Local energies of the spin-(1, ½) Heisenberg chain with a staggered field along x

Each cell n ∈ ℤ has spins aₙ and bₙ of lengths 1 and ½ (ħ = 1), and

H = Σₙ [aₙ·bₙ + bₙ·aₙ₊₁ + 0.5 aˣₙ − 0.5 bˣₙ].

Bound the ground-state energy per cell, e, by Barta's inequality with Jastrow functions.

Bounds are rounded outwards (lower ones down, upper ones and ⟨H⟩ up). Gaps come from the printed bounds.

Turning every aₙ by π about z leaves no positive off-diagonal element. The ground state is then nonnegative, so for any ψ > 0, e is an average of the local energy Hψ/ψ per cell over configurations, and at least its minimum. For spins of length s and z component m, put ψ = φ Π √binomial(2s, s + m). A step from m to m ± 1 then contributes s ∓ m in place of a square root. A pattern lists the sites in the order a₁, b₁, a₂, … and repeats. In patterns, +, 0 and − are m = 1, 0 and −1.

For φ = 1 the local energy is 0.25 on +↑, −3.75 on +↓, −1.75 on 0↑, −0.75 on +↑0↑ and −2.75 on +↓0↓, and a search of all patterns finds nothing lower than −3.75.

For φ = Πₙ u^((aᶻₙ)²), lowering aᶻₙ and raising bᶻₙ multiplies φ by u^(−2aᶻₙ + 1); lowering bᶻₙ and raising aᶻₙ₊₁, by u^(2aᶻₙ₊₁ + 1); lowering aᶻₙ, by u^(−2aᶻₙ + 1); lowering bᶻₙ, by 1 (with the values before the move).

pattern | local energy | at u = 5/3
+↑ | 0.75 − 0.5u⁻¹ | 0.4500
+↓ | −1.25 − 2.5u⁻¹ | −2.7500
0↑ | −0.25 − 1.5u | −2.7500
+↑+↓ | −0.25 − 1.5u⁻¹ | −1.1500
+↓0↓ | −0.75 − 1.25u⁻¹ − 0.75u | −2.7500

Each piece of the local energy depends on at most two consecutive spins, so a configuration is a path through overlapping words, and the lowest is a cycle. The table shows a few, including the lowest from a search of them all, the pattern +↓, so e ≥ −2.75.

For φ = Πₙ u^(2 (aᶻₙbᶻₙ + bᶻₙaᶻₙ₊₁)), lowering aᶻₙ and raising bᶻₙ multiplies φ by u^(−2bᶻₙ₋₁ + 2aᶻₙ + 2aᶻₙ₊₁ − 1); lowering bᶻₙ and raising aᶻₙ₊₁, by u^(−2aᶻₙ − 2aᶻₙ₊₁ + 2bᶻₙ₊₁ − 1); lowering aᶻₙ, by u^(−2bᶻₙ₋₁ − 2bᶻₙ); lowering bᶻₙ, by u^(−2aᶻₙ − 2aᶻₙ₊₁).

pattern | local energy | at u = 4/5
+↑ | 1 − 0.25u⁻⁴ − 0.5u⁻² | −0.3916
+↓ | −1 − 0.5u² − 2.25u⁴ | −2.2416
0↑ | −1.25 − 0.25(u⁻² + u²) | −1.8006
+↑+↓ | −0.5 − 0.125(u⁻⁴ + u⁴) − u² | −1.4964
+↑0↓ | −1.25 − 0.25u⁻⁴ − 0.125(u⁻² + u²) | −2.1357
+↑−↓ | −0.75 − u⁻² | −2.3125

With words of four spins, the search finds no cycle below the pattern +↑−↓, so e ≥ −2.3125.

A matrix-product state of bond dimension 16 gives e ≤ −2.0632. Each row below optimizes one factor for every product of z components of its type and of even degree. Distances count places in the order above. The factors printed above were simplified, so a row of the same type can do better. A gap is the distance to −2.0632 as a fraction of |e| ≈ 2.0632.

products | factors | e ≥ | gap | some lowest patterns | ⟨H⟩ in ψ | time
one site | 1 | −2.75 | 33% | 0↓, −↑ | −1.573 | 0.01 s
pairs, distance ≤ 1 | 3 | −2.284 | 11% | −↑, +↑−↓, +↓−↑ | −2.025 | 0.01 s
pairs, distance ≤ 2 | 5 | −2.167 | 5.0% | +↓, −↑, +↑−↓ | −2.046 | 0.03 s
pairs, distance ≤ 3 | 7 | −2.145 | 4.0% | +↓, −↑, +↓0↑0↓ | −2.052 | 0.03 s
pairs, distance ≤ 4 | 9 | −2.127 | 3.1% | +↓, 0↓, −↑ | −2.0554 | 0.2 s
degree ≤ 4, distance ≤ 2 | 9 | −2.140 | 3.7% | +↑−↓, +↓−↑, 0↑0↓ | −2.0557 | 0.03 s
degree ≤ 4, distance ≤ 3 | 19 | −2.097 | 1.6% | −↑, +↑+↑−↓−↓, +↑+↓−↓−↑ | −2.0612 | 0.2 s

So local energies and that state give −2.097 ≤ e ≤ −2.0632. The lower bound comes from the optimized factors of the row “degree ≤ 4, distance ≤ 3”, by a separate certificate that is not printed. For comparison, locally translation-invariant density matrices on five spins give e ≥ −2.0649 (0.2 s), a gap of 0.0017, which is 20 times narrower than the 0.0338 of local energies. Altogether, with those density matrices, −2.0649 ≤ e ≤ −2.0632.